Delsarte–Yudin bounds for 83 particles on the sphere S³ with the logarithmic repulsion −ln r

N = 83 classical particles lie on the unit sphere in ℝ⁴, and r is the chord between two. The energy E sums −ln r over all 3403 pairs, and E₀ is its minimum.

Bounds are rounded outwards (lower ones down, upper ones up). Gaps come from the printed bounds, and shares of the gap are rounded so that they add up.

With t = x·y = 1 − r²/2, a pair has f(t) = −½ ln(2 − 2t). The zonal polynomials of S³ are P₁ = t, P₂ = (4t² − 1)/3, P₃ = 2t³ − t, P₄ = (16t⁴ − 12t² + 1)/5, P₅ = (16t⁵ − 16t³ + 3t)/3, P₆ = (64t⁶ − 80t⁴ + 24t² − 1)/7, … By the addition theorem, each structure factor S_k = 1 + (2/83) Σ_pairs P_k(t) is a sum of squares. For h = Σ c_k P_k,
E = 3444.5 c₀ − 41.5 h(1) + Σ_pairs (f − h) + 41.5 Σ_(k≥1) c_k S_k,
so E₀ ≥ 3444.5 c₀ − 41.5 h(1) if h ≤ f and c₁, c₂, … ≥ 0.

Where should h touch f? The uniform moments are ⟨t^j⟩ = 0, 1/4, 0, 1/8, 0, 5/64, 0, 7/128, 0, … If S₁ to S_m vanished, a particle's 82 partners would have Σ t^j = 83⟨t^j⟩ − 1 = −1, 79/4, −1, 75/8, −1, 351/64, −1, 453/128, −1, … up to j = m. Rule m, the Gauss or Radau quadrature for these sums, puts w partners at each root t of a polynomial. As f's derivatives are nonnegative, its Hermite interpolant there is an h ≤ f. Each has c_k ≥ 0, and proves E₀ ≥ 41.5 Σ w f. The last column is the rule's own 1 + Σ w P_(m+1)(t), which no real configuration can make negative. All entries are calculated from the unrounded t and w.
m | polynomial | t (w) | f(t) | lower bound | S_(m+1)
1 | 82t + 1 | −0.012 (82) | −0.3526 | −1201 | −26
2 | (t + 1)(108t − 25) | −1 (16.23), 0.231 (65.77) | −0.6931, −0.2149 | −1054 | −29
3 | 104t² + 4t − 25 | −0.510 (40.41), 0.471 (41.59) | −0.5526, −0.02778 | −974.7 | −15
4 | (t + 1)(150t² − 42t − 25) | −1 (5.72), −0.292 (45.05), 0.572 (31.23) | −0.6931, −0.4745, 0.07726 | −951.5 | −15
5 | 138t³ + 12t² − 65t − 2 | −0.716 (19.84), −0.031 (40.27), 0.660 (21.89) | −0.6167, −0.3617, 0.1928 | −937.07 | −9.1
6 | (t + 1)(1008t³ − 258t² − 378t + 43) | −1 (2.6), −0.556 (26.18), 0.109 (35.77), 0.703 (17.44) | −0.6931, −0.5677, −0.2888, 0.2605 | −931.90 | −8.9
7 | 848t⁴ + 160t³ − 576t² − 60t + 43 | −0.820 (10.54), −0.347 (28.05), 0.242 (29.49), 0.737 (13.92) | −0.6460, −0.4956, −0.2082, 0.3208 | −928.99 | −4.9
8 | (t + 1)(3440t⁴ − 416t³ − 2064t² + 156t + 129) | −1 (1.32), −0.710 (15), −0.228 (27.52), 0.308 (25.75), 0.751 (12.41) | −0.6931, −0.6147, −0.4494, −0.1624, 0.3485 | −928.101 | −3.0
9 | 448t⁵ + 240t⁴ − 352t³ − 144t² + 48t + 9 | −0.894 (4.97), −0.591 (16.46), −0.147 (25.34), 0.341 (23.42), 0.756 (11.81) | −0.6659, −0.5789, −0.4154, −0.1382, 0.3591 | −927.861 | 2.2
At m = 10, the rule has a root outside (−1, 1). Rule 9 has S₁₁ = 8.3, S₁₂ = −0.61, S₁₃ = −4.0, S₁₄ = 1.9, S₁₅ = 0.66.

For an explicit h of degree 5, round the nodes to −0.7, −0.7, 0, 0, 0.7, 0.7 (doubled where h is tangent). Calculated unrounded and shown to 4 decimals, f's divided differences are
order 0: −0.6119, −0.6119, −0.3466, −0.3466, 0.2554, 0.2554
order 1: 0.2941, 0.379, 0.5, 0.86, 1.6667
order 2: 0.1213, 0.1728, 0.5143, 1.1524
order 3: 0.0736, 0.2439, 0.9116
order 4: 0.1216, 0.477
order 5: 0.2538
h = −0.6119 + 0.2941(t + 0.7) + 0.1213(t + 0.7)² + 0.0736(t + 0.7)²t + 0.1216(t + 0.7)²t² + 0.2538(t + 0.7)²t²(t − 0.7)
= −0.3466 + 0.5t + 0.1969t² + 0.1195t³ + 0.2993t⁴ + 0.2538t⁵
= −0.2599 + 0.6391 P₁ + 0.316 P₂ + 0.1867 P₃ + 0.0935 P₄ + 0.0476 P₅.
Here f − h = (t + 0.7)²t²(t − 0.7)² f⁽⁶⁾(ξ)/720 ≥ 0, h(1) = 1.023 and E₀ ≥ −938.

Rule 9 violates S₁₂ ≥ 0. Linear programs go further, with h ≤ f proved in interval arithmetic.
degree | k > 9 held at S_k ≈ 0 | nearest shells t (w) with w ≥ 0.01, uncertified | lower bound | next S_k ≤ −0.002 (k ≤ 28) | seconds
12 | 12 | −0.145 (25.21), 0.341 (23.36), 0.756 (11.8) | −927.858 | S₁₃ = −4.5 | 0.07
13 | 12, 13 | −0.057 (17.62), 0.355 (21.89), 0.758 (11.64) | −927.819 | S₁₄ = −2.1 | 0.07
14 | 12, 13, 14 | 0.019 (13.29), 0.365 (20.59), 0.758 (11.55) | −927.799 | S₁₅ = −2.9 | 0.09
15 | 12, 13, 14, 15 | 0.131 (11.29), 0.384 (17.72), 0.759 (11.42) | −927.777 | S₁₆ = −1.0 | 0.07
28 | 12, 13, 14, 15, 16, 19, 20, 23, 24, 25 | 0.17 (11.42), 0.393 (16.29), 0.759 (11.38) | −927.771 | – | 0.2

The best of 1000 numerical descents has, numerically, 28 kinds of site, with t from −1 to 0.830. Its verified energy gives −927.771 ≤ E₀ ≤ −927.500. Random positions average −850.75, so the correlation energy (the amount that the upper bound saves) is 76.75. Relative to the correlation energy, the gap is 356% at degree 1, 165% at 2, 61% at 3, 31% at 4, 12% at 5, 5.7% at 6, 1.9% at 7, 0.78% at 8, 0.47% at 9, 0.47% at 12, 0.42% at 13, 0.39% at 14, 0.36% at 15 and 0.35% at 28.

Of the remaining gap of 0.271, Σ (f − h) supplies 51.2% (all shares are uncertified, and from unrounded values). Here the trial's pairs are assigned to the relaxed optimum's nearest shell in t, for the first 7 of 10:
r | partners, relaxed | partners, trial | share of gap
0.694 | 11.4 | 11.59 | 44.6%
1.102 | 16.3 | 15.52 | 6.3%
1.289 | 11.4 | 12.87 | 0.3%
1.530 | 17.3 | 11.52 | under 0.1%
1.586 | 4.13 | 9.35 | under 0.1%
1.725 | 8.21 | 7.76 | under 0.1%
1.830 | 6.46 | 4.53 | under 0.1%
The S_k supply 48.8%, with 15.0% from those that the next table leaves out. Forbidding P_k at degree 28 adds the last column to the relative gap. A 0 means zero within the solvers' tolerance.
k | c_k | relaxed S_k | trial S_k | share of gap | loss
1 | 0.651 | 0 | 0 | 0% | 1300%
2 | 0.343 | 0 | 7.7×10⁻⁵ | 0.4% | 297%
7 | 0.0243 | 0 | 0.012 | 4.6% | 4.7%
8 | 0.00968 | 0 | 0.053 | 7.9% | 1.2%
9 | 0.00244 | 0 | 0.27 | 10.1% | 0.21%
10 | 0 | 3.9 | 4.8 | 0% | 0
11 | 0 | 4.4 | 1.7 | 0% | 0
12 | 0.000648 | 0 | 1.1 | 10.8% | 0.021%

No slack term can exceed the gap, so a ground state has every r ≥ 0.26 (by interval bounds on the last f − h; the trial's least is 0.583) and S₁ ≤ 0.271/(41.5c₁) ≤ 0.011, or |Σx| ≤ 0.96.